Diffusion coefficient of an exclusion process with neighbour-dependent hopping

Each site of an infinite chain is empty (0) or holds a particle (1). Strings of adjacent sites change at these rates:
0100 ⇌ 0010: 1 both ways
0101 ⇌ 0011: 2 both ways
1100 ⇌ 1010: 4 both ways
In equilibrium the sites are independent, and 0, 1 have probabilities 1/3, 2/3. Particles are conserved, so there is no gap: if nothing else is conserved, hydrodynamics predicts that a wave of small wave number k relaxes at the rate Dk². Bound the Green–Kubo coefficient D.

Bounds are rounded outwards (lower ones down, upper ones up). Percentages come from the printed bounds, and the one after “at least” is rounded down.

The density is 2/3, and the particle number's variance per site is χ = 2/9. By the Varadhan–Spohn formula, Dχ is the infimum of ΣPc(d + δG)². The sum is over the forward moves, of probability P, rate c and particle displacement d, and δG is the change in any weighted count G of local patterns. G = 0 gives Dχ ≤ (2/81) + (4/81)(2) + (4/81)(4) = 26/81, so D ≤ 13/9.

Upper bounds. Let N count a pattern, with * for any site. Scaling one count optimally removes b²/A, where b = ΣPc·d·δG and A = ΣPc·δG². For G = N(1*11) − N(11*1), the flux Pc splits by (d, δG) as (1, −1): 320/2187, (1, 0): 938/6561, (1, 1): 176/6561, (1, 2): 32/6561. The best distinct gains from a pattern of up to 4 sites that contains no 0, alone or less its mirror image:
G | b | A | D ≤
N(11) | −8/81 | 8/27 | 1.297
N(1*1) | 8/81 | 320/729 | 1.345
N(111) | −16/243 | 16/81 | 1.346
N(1*11) | −40/729 | 296/2187 | 1.345
N(11*1) | 40/729 | 232/2187 | 1.317
N(1*11) − N(11*1) | −80/729 | 1264/6561 | 1.164
Together, N(1*11) − N(11*1) and N(11) have A = [[1264,288], [288,1944]]/6561 and b = (−80/729, −8/81). The weights −A⁻¹b = (117/229, 59/229) remove b·A⁻¹b, and give D ≤ 1.078.

Lower bounds. Take other reversible rates a, of either sign, on the same moves, such that forward minus backward rates in a window equal h(window less its last site) − h(window less its first). Then ΣPa·δG = 0 for every G, and Cauchy–Schwarz gives Dχ ≥ (ΣPad)²/Σ(Pa²/c).
With each rule padded to 4 sites, take a = 2 for 0100→0010, 1 for 0101→0011, 1 for 1100→1010. Then h = 2[*1*] − [*11] + [1*1] − [11*], where brackets test a pattern. So Dχ ≥ (4/27)²/(11/81), and D ≥ 8/11.
With each rule padded to 6 sites, take a = 1 for 001000→000100, 4 for 001001→000101, 4 for 101000→100100, 7 for 101001→100101, 2 for 001010→000110, 2 for 001011→000111, 5 for 101010→100110, 5 for 101011→100111, 2 for 011000→010100, 5 for 011001→010101, 2 for 111000→110100, 5 for 111001→110101. Then h = [**1**] + 3[**1*1] + [**11*] − 3[**111] − 3[*1**1] + 2[*1*1*] + 3[*1*11] + [*11**] − 3[*111*] − 3[1**1*] + 3[1*1**] + 3[11*1*] − 3[111**]. So Dχ ≥ (14/27)²/(112/81), and D ≥ 7/8.

Optimizing over all patterns, or all such rates, within a window:
sites | independent choices of a | D ≥ | D ≤ | seconds
2 | – | – | 1.297 | <0.01
3 | – | – | 1.297 | <0.01
4 | 1 | 0.7272 | 1.065 | <0.01
5 | – | – | 1.064 | 0.01
6 | 2 | 0.8750 | 1.050 | 0.02
7 | – | – | 1.048 | 0.1
8 | 5 | 1.010 | 1.046 | 0.5
10 | 14 | 1.030 | – | 1

So 1.030 ≤ D ≤ 1.046, a width of 1.5% of the upper bound. The uncorrelated estimate G = 0 is too high by at least 38%. With the same rates at other densities (a on 8 sites, G on 7):
density | bound from G = 0 | D ≥ | D ≤
2/11 | 1.562 | 1.324 | 1.342
2/5 | 1.800 | 1.283 | 1.341
6/7 | 0.7552 | 0.5928 | 0.5981
18/19 | 0.3020 | 0.2557 | 0.2561